The Hartree–Fock weight in H₂BCN, from energy moments

H₂BCN is planar (yz), with B–C–N in that order along the twofold axis z. It has B–H = 1.20 Å, B–C = 1.53 Å, C–N = 1.16 Å and ∠HBC = 119°. Ĥ is the Coulomb Hamiltonian of 8 electrons (12 more are frozen) in 9 orbitals: 1b₂² 7a₁² 1b₁² 2b₂² of Hartree–Fock (RHF) in cc-pVDZ, and the lowest 5 of the 7 virtual combinations closest to the STO-3G space. Its rounded integrals define a finite-basis problem, not the continuum one. Energies are in mEh, with totals counted from E(RHF) = −118.152 Eh. The Fock levels are 1b₂ −563 (40% on B), 7a₁ −561 (64% on N), 1b₁ −487 (50% on C), 2b₂ −469 (48% on N), 2b₁ 110 (74% on B), 3b₂ 286 (49% on C), 3b₁ 383 (45% on C), 8a₁ 545 (50% on B) and 9a₁ 606 (53% on B). Percentages are uncertified weights of orbitals on sets of like atoms and, below, of vectors in excitations i → a of the RHF determinant (only the largest are listed).

ψ is the lowest of 1386 ¹A₁ states (in C₂v), with energy E₀. Bound w = |⟨Φ|ψ⟩|², for the RHF determinant Φ, from its Lanczos coefficients a_k (diagonal) and b_k, which encode its energy moments, and a sharp floor under the second level. Bounds are rounded outwards. Widths are taken from the printed bounds; other table entries, intermediate steps and diagnostics use unrounded values.

As exceptions, (V/D)², the share of the variance and the share of the slack come from the printed numbers.

The second ¹A₁ level (71% 1b₁ → 2b₁), rounded down, is β = 256. A verified Cholesky factorization of Ĥ − β plus a rank-one term proves that only ψ lies below it (this step needs the whole matrix, and is not timed below). So w is Φ's whole weight below 256. These are the heaviest excitations in ψ, each with the norm V and mean energy D of its part of ĤΦ, and the first-order weight (V/D)² (all uncertified):
excitation | coupling V | energy D | (V/D)² | weight in ψ
1b₁ 2b₂ → 3b₂ 3b₁ | 157 | 1169 | 0.018 | 0.0098
2b₂² → 3b₂² | 113 | 900 | 0.016 | 0.0093
1b₁ 2b₂ → 2b₁ 3b₂ | 119 | 908 | 0.017 | 0.0083
1b₁² → 2b₁ 3b₁ | 89 | 1076 | 0.0068 | 0.0077
1b₁² → 3b₁² | 110 | 1090 | 0.010 | 0.0067

Their V² make up 64% of the variance, b₁² = 333.42². With a₁ = 0, Cantelli's inequality gives w ≥ 256²/(256² + 333.42²) ≈ 0.370. Next, a₂ = 1377.94, so the Ritz values are 688.97 ∓ √(688.97² + 333.42²) = −76.44 and 1454.38. As E₀ is below the first, averaging (Ĥ − 1454.38)² in Φ gives w ≤ (333.42² + 1454.38²)/1530.82² ≈ 0.951 (Gauss). For the other side, the pivots of the Lanczos matrix minus β start from d₁ = −256, with d₂ = 1377.94 − 256 + 333.42²/256 = 1556.2. Closing the chain with a* = β + b₂²/d₂ = 256 + 481.97²/1556.2 = 405.3 makes β an eigenvalue, with the levels −107.6, 256 and 1634.9 (Gauss–Radau) and the lowest eigenvector (1, −0.3229, 0.3034). No spectrum with these moments has less weight below β (Chebyshev–Markov–Stieltjes), so w ≥ 1/(1 + 0.3229² + 0.3034²) ≈ 0.835.

Repeating this for 10 steps (18 ms to find a_k and b_k), the lowest levels also enclose E₀ (Lehmann, Ritz). The last column uses the uncertified w = 0.93449:
k | a_k | b_k | d_k | a* | E₀ ≥ | E₀ ≤ | w ≥ | w ≤ | width/(1 − w)
1 | 0 | 333 | −256 | −178 | −434.3 | 0 | 0.370 | 1 | 9.6
2 | 1378 | 482 | 1556 | 405 | −107.7 | −76.4 | 0.835 | 0.951 | 1.8
3 | 2209 | 1063 | 1804 | 882 | −88.2 | −81.8 | 0.910 | 0.941 | 0.47
4 | 2913 | 1475 | 2031 | 1327 | −84.9 | −82.9 | 0.927 | 0.938 | 0.17
5 | 3072 | 1484 | 1745 | 1518 | −84.10 | −83.42 | 0.9316 | 0.9362 | 0.070
6 | 3369 | 1821 | 1851 | 2047 | −83.89 | −83.59 | 0.9330 | 0.9353 | 0.035
7 | 4643 | 1847 | 2596 | 1570 | −83.77 | −83.66 | 0.93394 | 0.93487 | 0.014
8 | 3884 | 2425 | 2314 | 2796 | −83.739 | −83.688 | 0.93421 | 0.93471 | 0.0076
9 | 5887 | 2555 | 3091 | 2369 | −83.723 | −83.699 | 0.93437 | 0.93462 | 0.0038
10 | 4934 | 2547 | 2565 | 2784 | −83.717 | −83.705 | 0.93443 | 0.93457 | 0.0021

At k = 3, 79% of the slack is in the lower bound, whose spectrum puts 0.039 at 256. The true second level has 0.00086, and the heaviest excited levels have 0.0051 at 977 (20% 1b₁ 2b₂ → 2b₁ 3b₂), 0.0070 at 1245 (10% 7a₁² 1b₁ → 2b₁ 3b₂²) and 0.010 at 1255 (12% 1b₂² 1b₁ → 2b₁ 3b₂²), uncertified. Lowering β to 86 or −16 would leave w ≥ 0.848 or 0.577. Knowing E₀ = −83.71 would give Eckart's w ≥ 256/339.71 ≈ 0.753, and Gordon's w ≤ 1/(1 + (83.71/333.42)²) ≈ 0.941, and then [0.921, 0.937] at k = 2, [0.9316, 0.9353] at k = 3 and [0.9335, 0.9348] at k = 4.

Varying C–N, with new orbitals each time:
C–N | b₁ | a₂ | b₂ | β | w ≥ (Cantelli) | w at k = 2 | w later | heaviest excitation
1.00 Å | 309 | 1565 | 424 | 354 | 0.567 | [0.918, 0.965] | [0.9565, 0.9599] at k = 4 | 0.64% 1b₁² → 3b₁²
1.16 Å | 333 | 1378 | 482 | 256 | 0.370 | [0.835, 0.951] | [0.9316, 0.9362] at k = 5 | 0.98% 1b₁ 2b₂ → 3b₂ 3b₁
1.40 Å | 365 | 1304 | 644 | 123 | 0.102 | [0.565, 0.937] | [0.8477, 0.8511] at k = 9 | 2.7% 2b₂ 1b₁ → 2b₁ 3b₂
1.60 Å | 311 | 1237 | 726 | 29 | 0.008 | [0.230, 0.947] | [0.5748, 0.5785] at k = 11 | 12% 2b₂ 1b₁ → 2b₁ 3b₂
1.90 Å | 245 | 1010 | 615 | −54 | none | [0, 0.950] | [0.2180, 0.2211] at k = 16 | 39% 2b₂ 1b₁ → 2b₁ 3b₂

So w falls at each step from 1.00 Å to 1.90 Å.